The order of the low levels of H₅³⁺ (trigonal bipyramid, R = 3 bohr)

Two electrons move in the continuum around fixed nuclei: H(1) and H(2) are the poles of a trigonal bipyramid with every edge R, and H(3), H(4) and H(5) go round its equator, where R = 3. In atomic units Ĥ = h₁ + h₂ + 1/r₁₂, with h = −∇²/2 − 1/r_H(1) − 1/r_H(2) − 1/r_H(3) − 1/r_H(4) − 1/r_H(5). Energies omit the nuclear repulsion, 9·1/3 + 1/4.899 ≈ 3.204. The point group is D3h, with H(1) at (0, 0, 2.45) and H(3) at (1.73, 0, 0) and the others placed by symmetry. Levels are numbered 1¹A₁′, 2¹A₁′, … in each sector. How much of their order can be proved?

Bounds are rounded outwards (lower ones down, upper ones up). Gaps come from the printed numbers.

The states of h below −0.62 are counted by the eigenvalues above 1 of its Birman–Schwinger kernel. Expanding that in 1425 Sturmians, with a bound on the rest, shows that eigenvalue number 27 is at most 0.96, so there are only 26: 6×a₁′ + 3×a₂″ + 5×e′ + 3×e″ + a₂′. Gaussian orbitals |i⟩ approximate those, and a₂″ + a₁′ + e′ + e″ more allow for correlation. Bounds on their residuals prove h ≥ Σ eᵢ|i⟩⟨i| − 0.62(1 − P), where P projects on all 32. These are the main ones used below, with their radius about the centre of charge, their mean inverse distance from each kind of centre (which shows where they sit) and their e:

orbital | √⟨r²⟩ | ⟨1/r_H(1)⟩ | ⟨1/r_H(3)⟩ | e
1a₁′ | 1.85 | 0.42 | 0.56 | −2.0927
1a₂″ | 2.52 | 0.64 | 0.37 | −1.7157
1e′ | 2.19 | 0.34 | 0.61 | −1.6862
2a₁′ | 2.73 | 0.65 | 0.40 | −1.4895
3a₁′ | 3.3 | 0.30 | 0.38 | −1.1170
2e′ | 3.0 | 0.30 | 0.40 | −1.0963
1e″ | 3.2 | 0.35 | 0.34 | −1.0778

Without repulsion a configuration has its bare energy, the sum of its e. A state with an electron outside P is only known to lie above −2.0927 − 0.62 = −2.7127, a ceiling on every bound from these orbitals. Bazley's projection restores part of the repulsion: by Cauchy–Schwarz, 1/r₁₂ is at least the operator that is (Q r₁₂ Q)⁻¹ on a set Q of configurations and 0 elsewhere, so that replacement lowers every level. Here Q holds all 1024 products, and the true Ĥ in the same space gives upper bounds (38 s). Each gap is relative to the level's distance below the one-electron ion at −2.092.

level | leading configuration (uncertified) | its bare energy | lower | upper | gap
1¹A₁′ | (1a₁′)² 93% | −2.0927 − 2.0927 = −4.1854 | −3.736 | −3.721 | 0.92%
1³A₂″ | 1a₁′ 1a₂″ 98% | −2.0927 − 1.7157 = −3.8084 | −3.490 | −3.483 | 0.50%
1³E′ | 1a₁′ 1e′ 98% | −2.0927 − 1.6862 = −3.7789 | −3.434 | −3.425 | 0.68%
1¹A₂″ | 1a₁′ 1a₂″ 93% | −2.0927 − 1.7157 = −3.8084 | −3.382 | −3.363 | 1.5%
1¹E′ | 1a₁′ 1e′ 86% | −2.0927 − 1.6862 = −3.7789 | −3.314 | −3.289 | 2.1%
2¹A₁′ | 1a₁′ 2a₁′ 71% | −2.0927 − 1.4895 = −3.5822 | −3.259 | −3.247 | 1.0%
1³A₁′ | 1a₁′ 2a₁′ 98% | −2.0927 − 1.4895 = −3.5822 | −3.251 | −3.238 | 1.1%
1¹E″ | 1a₂″ 1e′ 91% | −1.7157 − 1.6862 = −3.4019 | −3.075 | −3.065 | 1.0%
1³E″ | 1a₂″ 1e′ 98% | −1.7157 − 1.6862 = −3.4019 | −3.072 | −3.062 | 1.0%
1³A₂′ | (1e′)² 98% | −1.6862 − 1.6862 = −3.3724 | −3.043 | −3.031 | 1.3%
3¹A₁′ | (1a₂″)² 62% | −1.7157 − 1.7157 = −3.4314 | −3.012 | −2.982 | 3.4%
2¹E′ | (1e′)² 63% | −1.6862 − 1.6862 = −3.3724 | −2.995 | −2.979 | 1.8%
2³A₂″ | 1a₂″ 2a₁′ 96% | −1.7157 − 1.4895 = −3.2052 | −2.947 | −2.939 | 0.94%
2³A₁′ | 1a₁′ 3a₁′ 94% | −2.0927 − 1.1170 = −3.2097 | −2.914 | −2.904 | 1.2%
4¹A₁′ | 1a₁′ 3a₁′ 61% | −2.0927 − 1.1170 = −3.2097 | −2.904 | −2.864 | 5.2%
2³E′ | 1a₁′ 2e′ 66% | −2.0927 − 1.0963 = −3.1890 | −2.878 | −2.867 | 1.4%
2³E″ | 1a₁′ 1e″ 95% | −2.0927 − 1.0778 = −3.1705 | −2.868 | −2.859 | 1.2%
3³E′ | 1e′ 2a₁′ 68% | −1.6862 − 1.4895 = −3.1757 | −2.868 | −2.856 | 1.6%
3¹E′ | 1e′ 2a₁′ 47% | −1.6862 − 1.4895 = −3.1757 | −2.863 | −2.850 | 1.7%
5¹A₁′ | (1e′)² 56% | −1.6862 − 1.6862 = −3.3724 | −2.840 | −2.809 | 4.3%
2¹E″ | 1a₁′ 1e″ 84% | −2.0927 − 1.0778 = −3.1705 | −2.839 | −2.824 | 2.0%
4¹E′ | 1a₁′ 2e′ 30% | −2.0927 − 1.0963 = −3.1890 | −2.789 | −2.758 | 4.7%

The same calculation puts every other level at −2.750 or above, so exactly 6·1 + 6·2 + 5·3 + 5·6 = 63 states lie lower, counting each level's spin and spatial degeneracy. The proved order is 1¹A₁′ < 1³A₂″ < 1³E′ < 1¹A₂″ < 1¹E′ < {2¹A₁′, 1³A₁′} < {1¹E″, 1³E″} < 1³A₂′ < {3¹A₁′, 2¹E′} < 2³A₂″ < {2³A₁′, 4¹A₁′, 2³E′, 2³E″, 3³E′, 3¹E′} < {5¹A₁′, 2¹E″} < 4¹E′, with chains of overlapping enclosures in braces. Within braces, 2³A₁′ lies below 2³E′, 2³E″ and 3³E′; 4¹A₁′ and 2³E′ lie below 3¹E′. Repulsion puts 2³E″ below 5¹A₁′, although 1a₁′ 1e″ starts 0.2019 above (1e′)².

Separate Temple–Lehmann bounds with correlated Gaussians narrow 1¹A₁′ to [−3.725003, −3.724759], 1³A₂″ to [−3.485124, −3.484945] and 1³E′ to [−3.427540, −3.427156].

Where one configuration makes up at least half of both a triplet and a singlet of the same symmetry, the best of these enclosures test Hund's rule. The means are those of the pure configuration in each spin:

configuration | levels | ⟨r₁₂⟩ | ⟨1/r₁₂⟩ | singlet − triplet | lower level
1a₁′ 1a₂″ | 1³A₂″, 1¹A₂″ | 3.32, 2.51 | 0.339, 0.505 | [0.102945, 0.122124] | triplet
1a₁′ 1e′ | 1³E′, 1¹E′ | 3.07, 2.26 | 0.366, 0.586 | [0.113156, 0.138540] | triplet
1a₁′ 2a₁′ | 1³A₁′, 2¹A₁′ | 3.15, 3.02 | 0.354, 0.447 | [−0.021, 0.004] | undecided
1a₂″ 1e′ | 1³E″, 1¹E″ | 3.19, 3.15 | 0.352, 0.375 | [−0.013, 0.007] | undecided
1a₁′ 3a₁′ | 2³A₁′, 4¹A₁′ | 3.54, 3.40 | 0.329, 0.419 | [0.000, 0.050] | undecided
1a₁′ 1e″ | 2³E″, 2¹E″ | 3.47, 3.41 | 0.332, 0.370 | [0.020, 0.044] | triplet